Is Seidl's plan optimal for three particles with a Gaussian repulsion?

On a continuous line, the unit cells from x = 0 to 11 have constant densities ρ = A 0.1, B 0.1, C 0.1, D 0.1, E 0.1, F 0.15, G 0.15, H 0.25, J 0.5, K 0.95, L 0.5. Pairs at distance d repel with w = exp(−d²/64). V is the least mean repulsion of any plan, a joint distribution of the 3 positions with density ρ.

Bounds on V are rounded outwards (lower ones down, upper ones up), and percentages come from the printed numbers. Numbers after “at least” are rounded down, and those after “within” up, as is the constant κ.

With ∫xρ = 23.45 and ∫x²ρ = 206.30, the mean d² of a pair is at most (206.30 − 549.9/3) = 23.0, which would need a fixed centre of mass. As w is falling and convex in d², V ≥ 2.094.

The running totals of ρ are 0.1, 0.2, 0.3, 0.4, 0.5, 0.65, 0.8, 1.05, 1.55, 2.5, 3. Seidl's plan puts particles where they reach t, t + 1 and t + 2, for t uniform in (0, 1), moving linearly through
t | positions | repulsion, at the unrounded positions
0 | 0, 7.8, 9.47 | 1.590
0.05 | 0.5, 8, 9.53 | 1.659
0.1 | 1, 8.1, 9.58 | 1.738
0.2 | 2, 8.3, 9.68 | 1.906
0.3 | 3, 8.5, 9.79 | 2.084
0.4 | 4, 8.7, 9.89 | 2.267
0.5 | 5, 8.9, 10 | 2.446
0.55 | 5.33, 9, 10.1 | 2.493
0.65 | 6, 9.11, 10.3 | 2.587
0.8 | 7, 9.26, 10.6 | 2.712
1 | 7.8, 9.47, 11 | 2.774
Integrating over t gives V ≤ 2.3250402. The plan would be optimal if w were convex in d, but w is concave below d ≈ 5.66. The tangent at d = 8.97 stays under w down to 0, and using it on that stretch makes w convex and gives V ≥ 2.1078560. The two differ because neighbours come within 1.10.

A plan on cell centres becomes a continuous one, with the same distances, when all particles slide together across their cells. This one gives V ≤ 2.3005:
probability | cells | d | repulsion, rounded
0.1 | AKK | 9, 9, 0 | 0.2821 + 0.2821 + 1.0000 = 1.5642
0.1 | BKK | 8, 8, 0 | 0.3679 + 0.3679 + 1.0000 = 1.7358
0.1 | CKK | 7, 7, 0 | 0.4650 + 0.4650 + 1.0000 = 1.9300
0.1 | DKK | 6, 6, 0 | 0.5698 + 0.5698 + 1.0000 = 2.1396
0.1 | EKL | 5, 6, 1 | 0.6766 + 0.5698 + 0.9845 = 2.2309
0.125 | FJL | 3, 5, 2 | 0.8688 + 0.6766 + 0.9394 = 2.4848
0.025 | FKK | 4, 4, 0 | 0.7788 + 0.7788 + 1.0000 = 2.5576
0.15 | GJL | 2, 4, 2 | 0.9394 + 0.7788 + 0.9394 = 2.6576
0.125 | HHL | 0, 3, 3 | 1.0000 + 0.8688 + 0.8688 = 2.7376
0.075 | JJJ | 0, 0, 0 | 1.0000 + 1.0000 + 1.0000 = 3.0000

For a lower bound, take any plan and round each coordinate up or down at random, independently and without bias, to a mesh of spacing h. That adds a variance of h²/6 on average, so if w″ ≤ κ the repulsion rises by at most κh²/6 for each pair, or κh²/2 in all. Here w″ peaks at d² = 96, and κ = 0.014 suffices. Whatever the plan, each cell's weight goes equally to its ends, giving node occupations m. So for any potential u on the nodes, the rounded plan costs at least the mesh bound, Σmu + min(repulsion − Σu), minimized over all their configurations. For h = 1, with an optimal u rounded:
x = 0, 1, 2, 3, 4, 5, 6, 7, 8, 9, 10, 11: m = 0.05, 0.1, 0.1, 0.1, 0.1, 0.125, 0.15, 0.2, 0.375, 0.725, 0.725, 0.25; u = 0, 0.1605, 0.3435, 0.5454, 0.7558, 0.966, 1.1582, 1.3054, 1.4002, 1.3955, 1.3053, 1.1534
Rounded down, Σmu is 3.50758 and the minimum is −1.22694, with particles at 6, 8 and 11.

Finer meshes, with upper bounds from sliding plans across cells of side h (the best of which stands for V in gap/V), give
h | nodes | mesh bound | κh²/2, rounded up | V ≥ | V ≤ | gap/V | time
1 | 12 | 2.2806 | 0.0070 | 2.2736 | 2.3005 | 1.2% | 0.01 s
1/2 | 23 | 2.2889 | 0.0018 | 2.2871 | 2.2940 | 0.30% | 0.01 s
1/4 | 45 | 2.29111 | 0.00044 | 2.29067 | 2.29241 | 0.076% | 0.02 s
1/8 | 89 | 2.29168 | 0.00011 | 2.29157 | 2.29203 | 0.020% | 0.08 s
1/16 | 177 | 2.291834 | 0.000028 | 2.291806 | 2.291919 | 0.0049% | 0.4 s
1/32 | 353 | 2.2918716 | 0.0000069 | 2.2918647 | 2.2918928 | 0.0012% | 3 s

In the finest mesh plan, particles can coincide, and the centre of mass has variance 0.54, against 1.2 in Seidl's. A particle's mean distance to its nearest neighbour, by its cell, is (uncertified)
cell | A | B | C | D | E | F | G | H | J | K | L
Seidl's plan | 7.47 | 6.70 | 5.90 | 5.10 | 4.30 | 3.52 | 2.68 | 1.89 | 1.29 | 1.33 | 1.29
mesh plan | 8.65 | 7.75 | 6.98 | 6.05 | 4.72 | 3.40 | 1.77 | 0.50 | 0.91 | 0.45 | 2.03

The best of these bounds are 2.2918647 ≤ V ≤ 2.2918928, so Seidl's plan is too high by at least 1.4%. Changing the range in w = exp(−d²/s), and taking the better of the mesh h = 1/16 and the bounds from Seidl's plan:
s | V ≥ | V ≤ | Seidl's plan | which is
6.25 | 0.98393 | 0.98453 | 0.99149 | too high by at least 0.70%
25 | 1.7640 | 1.7643 | 1.7867 | too high by at least 1.2%
169 | 2.6647 | 2.6648 | 2.6943 | too high by at least 1.1%
576 | 2.8881 | 2.8882 | 2.9023 | too high by at least 0.48%